Delsarte–Yudin bounds for 96 particles on the sphere S¹⁹ with the Coulomb repulsion 1/r

N = 96 classical particles lie on the unit sphere in ℝ²⁰, and r is the chord between two. The energy E sums 1/r over all 4560 pairs, and E₀ is its minimum.

Bounds are rounded outwards (lower ones down, upper ones up). Gaps come from the printed bounds.

With t = x·y = 1 − r²/2, a pair has f(t) = 1/(2 − 2t)^(1/2). The zonal polynomials of S¹⁹ are P₁ = t, P₂ = (20t² − 1)/19, P₃ = (22t³ − 3t)/19, P₄ = (176t⁴ − 44t² + 1)/133, … By the addition theorem, each structure factor S_k = 1 + (1/48) Σ_pairs P_k(t) is a sum of squares. For h = Σ c_k P_k,
E = 4608 c₀ − 48 h(1) + Σ_pairs (f − h) + 48 Σ_(k≥1) c_k S_k,
so E₀ ≥ 4608 c₀ − 48 h(1) if h ≤ f and c₁, c₂, … ≥ 0.

Where should h touch f? The uniform moments are ⟨t^j⟩ = 0, 1/20, 0, 3/440, … If S₁ to S_m vanished, a particle's 95 partners would have Σ t^j = 96⟨t^j⟩ − 1 = −1, 19/5, −1, −19/55, … up to j = m. Rule m, the Gauss or Radau quadrature for these sums, puts w partners at each root t of a polynomial. As f's derivatives are nonnegative, its Hermite interpolant there is an h ≤ f. Each has c_k ≥ 0, and proves E₀ ≥ 48 Σ w f. The last column is the rule's own 1 + Σ w P_(m+1)(t), which no real configuration can make negative. All entries are calculated from the unrounded t and w.
m | polynomial | t (w) | f(t) | lower bound | S_(m+1)
1 | 95t + 1 | −0.011 (95) | 0.7034 | 3207.5 | −4.0
2 | (t + 1)(235t − 7) | −1 (3.72), 0.030 (91.28) | 0.5000, 0.7179 | 3234.6 | −3.1
3 | 375t² + 95t − 14 | −0.358 (23.62), 0.104 (71.38) | 0.6069, 0.7472 | 3248.000 | 0.98
At m = 4 the rule needs w = −2.4 at t = −1. Rule 3 has S₅ = 1.3, S₆ = 0.98, S₇ = 0.90, S₈ = 1.0, S₉ = 1.0, and nothing negative up to k = 16, so by duality those degrees add nothing.

For an explicit h of degree 3, round the nodes to −0.4, −0.4, 0.1, 0.1 (doubled where h is tangent). Calculated unrounded and shown to 6 decimals, f's divided differences are
order 0: 0.597614, 0.597614, 0.745356, 0.745356
order 1: 0.213434, 0.295483, 0.414087
order 2: 0.164099, 0.237207
order 3: 0.146214
h = 0.597614 + 0.213434(t + 0.4) + 0.164099(t + 0.4)² + 0.146214(t + 0.4)²(t − 0.1)
= 0.706904 + 0.35641t + 0.266449t² + 0.146214t³
= 0.720227 + 0.376349 P₁ + 0.253127 P₂ + 0.126276 P₃.
Here f − h = (t + 0.4)²(t − 0.1)² f⁽⁴⁾(ξ)/24 ≥ 0, h(1) = 1.47598 and E₀ ≥ 3247.95.

The best of 417 numerical descents has, numerically, 96 inequivalent sites, with t from −0.521 to 0.232. Its verified energy gives 3248.000 ≤ E₀ ≤ 3248.522. Random positions average 3292.26, so the correlation energy (the amount that the upper bound saves) is 43.74. Relative to the correlation energy, the gap is 94% at degree 1, 32% at 2 and 1.2% at 3.

Of the remaining gap of 0.522, Σ (f − h) supplies 85.4% (all shares are uncertified, and from unrounded values). Here the trial's pairs are assigned to the relaxed optimum's nearest shell in t:
r | partners, relaxed | partners, trial | share of gap
1.338 | 71.4 | 72.65 | 59.6%
1.648 | 23.6 | 22.35 | 25.8%
The S_k supply 14.6%. Forbidding P_k at degree 3 adds the last column to the relative gap. A 0 means zero within the solvers' tolerance.
k | c_k | relaxed S_k | trial S_k | share of gap | loss
1 | 0.377 | 0 | 3.3×10⁻⁹ | under 0.1% | 1200%
2 | 0.255 | 0 | 0.00018 | 0.4% | 92%
3 | 0.135 | 0 | 0.011 | 14.2% | 31%

No slack term can exceed the gap, so a ground state has every r ≥ 0.54 (by interval bounds on the last f − h; the trial's least is 1.239) and S₁ ≤ 0.522/(48c₁) ≤ 0.029, or |Σx| ≤ 1.7.